The anatomy of a DQG certificate for BiH₄⁺ with Bi–H1 at 2.5 Å, (8e, 8o)

The model geometry is Td, with these bond lengths in Å: each Bi–H 1.74. From there Bi–H1 is set to 2.5 Å, the pieces moving rigidly. H is the Coulomb Hamiltonian of 8 electrons in the 8 natural orbitals of a ¹A′ CASSCF/def2-SVP (core potential on Bi) solution, with 9 inner orbitals (6 a′, 3 a″) kept full. This finite model is defined by its integrals in double precision, and its lower bounds say nothing about the continuum.

Orbitals (Cs labels; main atomic weights):
1 (a′): σ(Bi–H); Bi 6s 69%, H2/H3/H4 1s 28%
2 (a′): σ(Bi–H2); Bi 6p 44%, H2 1s 35%
3 (a″): σ(Bi–H3, Bi–H4); H3/H4 1s 53%, Bi 6p 44%
4 (a′): σ(Bi–H1); Bi 6p 46%, H1 1s 43%
5 (a′): σ*(Bi–H1); H1 1s 54%, Bi 6p 23%
6 (a′): σ*(Bi–H); H2/H3/H4 1s 52%, Bi 6p 28%
7 (a′): σ*(Bi–H2); Bi 6p 52%, H2 1s 30%
8 (a″): σ*(Bi–H3, Bi–H4); Bi 6p 52%, H3/H4 1s 45%

The determinant Φ with occupations |22220000⟩ lies at −215.4391 hartree. E is H's lowest singlet eigenvalue, in millihartree (mEh) from there, and −E will be called the correlation energy. Which spin and symmetry blocks of the D, Q and G conditions carry the lower bound, and which squares hold its slack?

Energy bounds are rounded outwards (lower ones down, upper ones up). The gaps and percentages that follow come from the printed numbers, except the channels' shares in Φ and Ψ, which are rounded to add up to 100%.

⟨H⟩ is linear in the one- and two-electron density matrices (the moments), so its minimum under conditions that every state obeys is a lower bound, here certified in interval arithmetic. The minimizing moments are called the optimum. With annihilators a, occupations n = a†a and their total N, ⟨B†B⟩ ≥ 0 for any linear combination B of monomials aa (D), a†a† (Q) or a†a (G). For aaa (T1) or a†aa (T2), the three-electron terms cancel in ⟨B†B + BB†⟩ ≥ 0. T2′ is ⟨B†B + CC†⟩ ≥ 0, where C is of type a†aa and B adds single annihilators to it. The moments are spin-invariant, and obey the sum rules ⟨X(N − 8)⟩ = ⟨XS_z⟩ = 0 for X = 1 or a†a. So the 8 electrons form 10 singlet and 18 triplet pairs, as do the 8 holes. The singlet operators are P(p,q) = (a_p↑a_q↓ + a_q↑a_p↓)/√2, P(p,p) = a_p↑a_p↓ and C(p,q) = (a†_p↑a_q↑ + a†_p↓a_q↓)/√2, and the triplets are represented by R(p,q) = a_p↑a_q↑ and M(p,q) = a†_p↑a_q↓. Each condition thus splits into a singlet and a triplet channel, which are matrices with a row for each operator.

Full CI (924 ¹A′ functions) gives a state Ψ with the leading weights |22220000⟩ 0.857, |22202000⟩ 0.084, |20220020⟩ 0.0040, |22020002⟩ 0.0040, |21120101⟩ 0.0039, |22020200⟩ 0.0032 and occupations 1.986, 1.954, 1.954, 1.809, 0.195, 0.045, 0.028, 0.028. Ψ proves E ≤ −101.349 and is numerically exact, so a lower bound's gap to that is its own slack. DQG gives E ≥ −115.51 in 0.7 s, a gap of 14.161 mEh, or 14% of the correlation energy.

The multipliers found write H − L = Σ w B†B, with L the bound and w ≥ 0 in mEh, up to the sum rules and the spin average. So in Φ the squares add up to −L = 115.51 mEh. These are the largest, with the leading terms of each normalized B (all such details are uncertified).
block | terms of B that annihilate Φ | its other terms | w | ⟨B†B⟩ in Φ | product
G singlet A′ | 0.55 C(4,5) − 0.42 C(5,5) + 0.25 C(5,6) + … | −0.44 C(4,4) + 0.18 C(5,4) + 0.16 C(2,2) + 0.16 C(3,3) + 0.13 C(1,1) + … | 574 | 0.032 | 18.4
D singlet A′ | 0.80 P(5,5) − 0.37 P(5,6) − 0.31 P(4,5) + … | 0.27 P(4,4) + … | 166 | 0.073 | 12.1
G singlet A′ | 0.57 C(2,7) − 0.57 C(3,8) − 0.32 C(4,5) + … | −0.13 C(5,4) − 0.08 C(1,1) − 0.07 C(5,1) + 0.07 C(7,2) − 0.07 C(8,3) + … | 311 | 0.038 | 11.8
G triplet A′ | 0.54 M(1,6) − 0.54 M(2,7) + 0.54 M(3,8) + … | 0.09 M(7,2) − 0.09 M(8,3) + 0.07 M(6,4) − 0.05 M(6,1) − 0.01 M(5,4) + … | 464 | 0.024 | 11.1
That is 46% of the sum.

In Ψ they add up to the gap, and the bound would be exact if every B annihilated Ψ. These are the largest there.
block | terms of B that annihilate Φ | its other terms | w | ⟨B†B⟩ in Ψ | product
Q singlet A′ | 0.85 P†(1,1) + 0.32 P†(2,2) + 0.32 P†(3,3) + … | 0.09 P†(6,6) + 0.08 P†(7,7) + 0.08 P†(8,8) + 0.07 P†(5,5) − 0.01 P†(5,6) | 293 | 0.0048 | 1.41
G triplet A′ | 0.54 M(1,6) − 0.54 M(2,7) + 0.54 M(3,8) + … | 0.09 M(7,2) − 0.09 M(8,3) + 0.07 M(6,4) − 0.05 M(6,1) − 0.01 M(5,4) + … | 464 | 0.0025 | 1.16
G singlet A′ | 0.42 C(1,2) − 0.36 C(6,7) − 0.36 C(2,6) + … | 0.22 C(2,2) − 0.22 C(3,3) − 0.06 C(6,2) + 0.04 C(7,2) + 0.04 C(8,3) + … | 615 | 0.0011 | 0.677
G singlet A″ | 0.42 C(1,3) + 0.36 C(6,8) − 0.36 C(3,6) + … | −0.06 C(6,3) − 0.04 C(7,3) + 0.04 C(8,2) + 0.03 C(8,4) − 0.03 C(5,3) | 615 | 0.0011 | 0.677
That is 28% of the sum.

Each channel's share of those two sums, over all its squares before rounding, and the bound without it:
channel | rows | in Φ | in Ψ | E ≥ without it | factor on the gap
D singlet | 36 | 23% | 13% | −119.46 | ×1.28
D triplet | 28 | < 1% | 9% | −116.68 | ×1.08
Q singlet | 36 | 14% | 24% | −121.7 | ×1.44
Q triplet | 28 | < 1% | < 1% | −115.51 | ×1.00
G singlet | 64 | 40% | 29% | −158.7 | ×4.05
G triplet | 64 | 23% | 25% | −124.2 | ×1.61

Without the G singlet, the optimum violates G, for example on orbitals 1 [σ(Bi–H)], 4 [σ(Bi–H1)], 5 [σ*(Bi–H1)] and 6 [σ*(Bi–H)]. Take B₁ = a†₅↑a₄↑, B₂ = a†₄↓a₅↓ and B₃ = a†₁↑a₆↑.
rounded mean of | Ψ | optimum
B₁†B₁ = n₄↑(1−n₅↑) = n₄↑ − n₄↑n₅↑ | 0.897 | 0.875
B₂†B₂ = (1−n₄↓)n₅↓ = n₅↓ − n₄↓n₅↓ | 0.090 | 0.115
B₃†B₃ = (1−n₁↑)n₆↑ = n₆↑ − n₁↑n₆↑ | 0.003 | 0.024
B₁†B₂ = a†₄↑a₅↑a†₄↓a₅↓ = a†₄↑a†₄↓a₅↓a₅↑ | −0.280 | −0.295
B₁†B₃ = a†₄↑a₅↑a†₁↑a₆↑ = −a†₁↑a†₄↑a₆↑a₅↑ | −0.007 | −0.138
B₂†B₃ = a†₅↓a₄↓a†₁↑a₆↑ = −a†₁↑a†₅↓a₆↑a₄↓ | 0.003 | −0.006
For B = B₁ + 2B₂ + 2B₃, the last column gives ⟨B†B⟩ = 0.875 + 4×0.115 + 4×0.024 − 4×0.295 − 4×0.138 − 8×0.006 = −0.349, against 0.145 in Ψ.

Without the G triplet, the optimum violates G, for example on orbitals 2 [σ(Bi–H2)], 4 [σ(Bi–H1)], 5 [σ*(Bi–H1)] and 7 [σ*(Bi–H2)]. Take B₁ = a†₅↑a₄↓, B₂ = a†₄↑a₅↓ and B₃ = a†₂↑a₇↓.
rounded mean of | Ψ | optimum
B₁†B₁ = n₄↓(1−n₅↑) = n₄↓ − n₄↓n₅↑ | 0.897 | 0.901
B₂†B₂ = (1−n₄↑)n₅↓ = n₅↓ − n₄↑n₅↓ | 0.090 | 0.093
B₃†B₃ = (1−n₂↑)n₇↓ = n₇↓ − n₂↑n₇↓ | 0.009 | 0.015
B₁†B₂ = a†₄↓a₅↑a†₄↑a₅↓ = −a†₄↑a†₄↓a₅↓a₅↑ | 0.280 | 0.288
B₁†B₃ = a†₄↓a₅↑a†₂↑a₇↓ = −a†₂↑a†₄↓a₇↓a₅↑ | 0.005 | −0.040
B₂†B₃ = a†₅↓a₄↑a†₂↑a₇↓ = −a†₂↑a†₅↓a₇↓a₄↑ | 0.001 | −0.001
For B = B₁ − 3B₂ + 2B₃, the last column gives ⟨B†B⟩ = 0.901 + 9×0.093 + 4×0.015 − 6×0.288 − 4×0.040 + 12×0.001 = −0.078, against 0.071 in Ψ.

Without the Q singlet, the optimum violates Q, for example on orbitals 2 [σ(Bi–H2)], 4 [σ(Bi–H1)] and 5 [σ*(Bi–H1)]. Take B₁ = a†₅↑a†₅↓, B₂ = a†₄↑a†₄↓ and B₃ = a†₂↑a†₂↓.
rounded mean of | Ψ | optimum
B₁†B₁ = (1−n₅↑)(1−n₅↓) = 1 − n₅↑ − n₅↓ + n₅↑n₅↓ | 0.895 | 0.889
B₂†B₂ = (1−n₄↑)(1−n₄↓) = 1 − n₄↑ − n₄↓ + n₄↑n₄↓ | 0.091 | 0.098
B₃†B₃ = (1−n₂↑)(1−n₂↓) = 1 − n₂↑ − n₂↓ + n₂↑n₂↓ | 0.015 | 0.018
B₁†B₂ = a₅↓a₅↑a†₄↑a†₄↓ = a†₄↑a†₄↓a₅↓a₅↑ | −0.280 | −0.291
B₁†B₃ = a₅↓a₅↑a†₂↑a†₂↓ = a†₂↑a†₂↓a₅↓a₅↑ | −0.018 | −0.021
B₂†B₃ = a₄↓a₄↑a†₂↑a†₂↓ = a†₂↑a†₂↓a₄↓a₄↑ | 0.005 | −0.013
For B = B₁ + 3B₂ + 2B₃, the last column gives ⟨B†B⟩ = 0.889 + 9×0.098 + 4×0.018 − 6×0.291 − 4×0.021 − 12×0.013 = −0.143, against 0.082 in Ψ.

Without the D singlet, the optimum violates D, for example on orbitals 4 [σ(Bi–H1)], 5 [σ*(Bi–H1)] and 6 [σ*(Bi–H)]. Take B₁ = a₄↓a₄↑, B₂ = a₅↓a₅↑ and B₃ = a₆↓a₆↑.
rounded mean of | Ψ | optimum
B₁†B₁ = n₄↑n₄↓ | 0.901 | 0.897
B₂†B₂ = n₅↑n₅↓ | 0.090 | 0.086
B₃†B₃ = n₆↑n₆↓ | 0.009 | 0.017
B₁†B₂ = a†₄↑a†₄↓a₅↓a₅↑ | −0.280 | −0.287
B₁†B₃ = a†₄↑a†₄↓a₆↓a₆↑ | −0.014 | −0.040
B₂†B₃ = a†₅↑a†₅↓a₆↓a₆↑ | 0.006 | −0.017
For B = B₁ + 3B₂ + 2B₃, the last column gives ⟨B†B⟩ = 0.897 + 9×0.086 + 4×0.017 − 6×0.287 − 4×0.040 − 12×0.017 = −0.347, against 0.083 in Ψ.

Without the D triplet, the optimum violates D, for example on orbitals 2 [σ(Bi–H2)], 4 [σ(Bi–H1)], 6 [σ*(Bi–H)] and 7 [σ*(Bi–H2)]. Take B₁ = a₆↑a₂↑, B₂ = a₇↑a₄↑ and B₃ = a₇↑a₂↑.
rounded mean of | Ψ | optimum
B₁†B₁ = n₂↑n₆↑ | 0.0137 | 0.0112
B₂†B₂ = n₄↑n₇↑ | 0.0118 | 0.0108
B₃†B₃ = n₂↑n₇↑ | 0.0053 | 0.0019
B₁†B₂ = a†₂↑a†₆↑a₇↑a₄↑ | −0.0026 | −0.0056
B₁†B₃ = n₂↑a†₆↑a₇↑ | 0.0048 | 0.0044
B₂†B₃ = n₇↑a†₄↑a₂↑ | 0.0015 | 0.0025
For B = B₁ + B₂ − 2B₃, the last column gives ⟨B†B⟩ = 0.0112 + 0.0108 + 4×0.0019 − 2×0.0056 − 4×0.0044 − 4×0.0025 = −0.0092, against 0.0163 in Ψ.

Dropping a single symmetry block of G gives these lower bounds, and factors on the gap.
symmetry | rows | singlet | triplet
A′ | 40 | −154.0 (×3.72) | −123.4 (×1.56)
A″ | 24 | −122.7 (×1.51) | −117.28 (×1.12)

Adding three-index channels to DQG, one at a time:
added | rows | E ≥ | gap closed | seconds
T1 doublet | 168 | −104.78 | 76% | 0.9
T1 quartet | 56 | −113.07 | 17% | 0.6
T2′ doublet | 520 | −101.566 | 98% | 6.4
T2′ quartet | 224 | −105.43 | 71% | 1.4
all four | 968 | −101.560 | 99% | 7.9